Lehmann's bounds on two ¹Σ⁺ levels of LiHeH⁴⁺ (line with spacings R and 3R/2, R = 1.25 bohr)

Two electrons move in the continuum around fixed nuclei: He, H and Li lie on a line in that order, with spacings R and 3R/2, where R = 1.25. In atomic units Ĥ = h₁ + h₂ + 1/r₁₂, with h = −∇²/2 − 2/r_He − 1/r_H − 3/r_Li. Energies omit the nuclear repulsion, 2/1.25 + 3/1.875 + 6/3.125 = 5.12. The point group is C∞v, of whose rotations about the z axis only multiples of 45° are used to sort the states. In the sector ¹Σ⁺ (totally symmetric), the levels are E₀ ≤ E₁ ≤ …, with each multiplet counted once. Enclose the lowest few together.

Energy bounds are rounded outwards (lower ones and ρ down, upper ones up), and certified gaps are rounded up. The height above E₀ and its percentage come from the printed bounds.

The states of h below −0.85 are counted by the eigenvalues above 1 of its Birman–Schwinger kernel. Expanding that in 1950 Sturmians, with a bound on the rest, shows that eigenvalue number 29 is at most 0.98, so there are only 28: 10×σ + 5×π + 3×δ + φ. Gaussian orbitals |i⟩ approximate those, and 2×π + 3×σ more allow for correlation. Bounds on their residuals prove h ≥ Σ eᵢ|i⟩⟨i| − 0.85(1 − P), where P projects on all 35. These are the main ones used below, with their radius about the centre of charge, their mean inverse distance from each kind of centre (which shows where they sit) and their e:

orbital | √⟨r²⟩ | ⟨1/r_He⟩ | ⟨1/r_H⟩ | ⟨1/r_Li⟩ | e
1σ | 1.45 | 0.32 | 0.54 | 2.99 | −5.691
2σ | 1.68 | 1.78 | 1.06 | 0.38 | −3.901
3σ | 1.44 | 0.95 | 1.11 | 0.68 | −2.888
4σ | 2.6 | 0.28 | 0.40 | 0.78 | −1.983
5σ | 2.4 | 0.57 | 0.76 | 0.58 | −1.779
6σ | 2.6 | 0.64 | 0.51 | 0.50 | −1.565

Without repulsion a configuration has its bare energy, the sum of its e. A state with an electron outside P is only known to lie above −5.691 − 0.85 = −6.541, a ceiling on every bound from these orbitals. Bazley's projection restores part of the repulsion: by Cauchy–Schwarz, 1/r₁₂ is at least the operator that is (Q r₁₂ Q)⁻¹ on a set Q of configurations and 0 elsewhere, so that replacement lowers every level.

Alone in Q, a configuration is lifted by 1/⟨r₁₂⟩, which is less than its true ⟨1/r₁₂⟩, while the others stay at their bare energies. The lowest few are:

sector | configuration | bare | ⟨r₁₂⟩ | bare + 1/⟨r₁₂⟩ | ⟨1/r₁₂⟩
¹Σ⁺ | (1σ)² | −5.691 − 5.691 = −11.382 | 0.7334 | −10.02 | 1.87
¹Σ⁺ | 1σ 2σ | −5.691 − 3.901 = −9.592 | 2.843 | −9.24 | 0.388
¹Σ⁺ | 1σ 3σ | −5.691 − 2.888 = −8.579 | 2.056 | −8.09 | 0.679
¹Σ⁺ | (2σ)² | −3.901 − 3.901 = −7.802 | 1.188 | −6.96 | 1.15
¹Σ⁺ | 1σ 4σ | −5.691 − 1.983 = −7.674 | 1.878 | −7.14 | 0.748
¹Σ⁺ | 1σ 5σ | −5.691 − 1.779 = −7.470 | 2.535 | −7.08 | 0.589
¹Σ⁺ | 1σ 6σ | −5.691 − 1.565 = −7.256 | 3.047 | −6.93 | 0.484

That projection supplies a ρ ≤ Eₙ. Take the lowest n Ritz functions ψ of K correlated Gaussians, with upper bounds λ and residuals r = (Ĥ − λ)ψ. If their matrix of (Ĥ − x)(Ĥ − ρ) has k negative eigenvalues, then at least k levels lie between x and ρ, so Eₙ₋ₖ > x. That is Lehmann's bound. Even with half its kinetic energy, h is certified to stay above −11.9. So with T the electrons' kinetic energy and any s > 0, Ĥ + c ≥ (T + s)/2 for c = 23.8 + s/2. Dividing the product by Ĥ + c gives a weighted bound, in which (ρ + c)μ takes the place of ‖r‖² when x is near λ, for a certified μ ≥ 2⟨r|(T + s)⁻¹|r⟩. For comparison, "one by one" estimates the gap from applying that to single functions from the top down, each taking as its ρ the better of the result for the level above and Bazley's bound on it.

¹Σ⁺ has 13·14/2 (σ⊗σ) + 7·8/2 (π⊗π) + 3·4/2 (δ⊗δ) + 1·2/2 (φ⊗φ) = 126 configurations. With Q made from the lowest orbitals:

orbitals | size of Q | E₀ ≥ | E₁ ≥ | E₂ ≥
1 | 1 | −10.019 | −9.592 | −8.579
2 | 3 | −10.017 | −9.238 | −8.579
3 | 6 | −10.003 | −9.224 | −8.042
5 | 7 | −10.001 | −9.224 | −8.041
8 | 13 | −9.975 | −9.223 | −8.039
12 | 25 | −9.963 | −9.222 | −8.012
18 | 47 | −9.954 | −9.221 | −8.004
28 | 77 | −9.949 | −9.221 | −7.999
31 | 94 | −9.936 | −9.220 | −7.994
35 | 126 | −9.824 | −9.217 | −7.974

Take n = 2, ρ = −7.974, s = 5 and c = 26.3. In brackets is each Ritz value's gap to its weighted lower bound, with both rounded outwards:

K | λ₀ | λ₁ | seconds
8 | −9.575 (1.780) | −9.099 (2.116) | 0.4
16 | −9.645 (0.447) | −9.172 (0.736) | 0.8
32 | −9.661 (0.062) | −9.194 (0.139) | 1.8
64 | −9.6634 (0.0078) | −9.198 (0.013) | 4.8
128 | −9.66365 (0.00060) | −9.1984 (0.0013) | 15
256 | −9.663676 (0.000062) | −9.19852 (0.00015) | 49

At K = 256, the certified gaps compare with the estimates from the matrix's diagonal alone:

level | ‖r‖²/(ρ − λ) | unweighted gap | μ(ρ + c)/(ρ − λ) | weighted gap | one by one
E₀ | 0.487/1.689676 ≈ 0.29 | 0.29 | 5.68×10⁻⁶·18.326/1.689676 ≈ 6.2×10⁻⁵ | 0.000062 | 0.00021
E₁ | 0.361/1.22452 ≈ 0.29 | 0.30 | 9.73×10⁻⁶·18.326/1.22452 ≈ 0.00015 | 0.00015 | 0.00015

level | leading configurations (uncertified) | best enclosure | height above E₀
E₀ | (1σ)² 94% | [−9.663738, −9.663676] | —
E₁ | 1σ 2σ 96% | [−9.19867, −9.19852] | [0.465006, 0.465218] (±0.023%)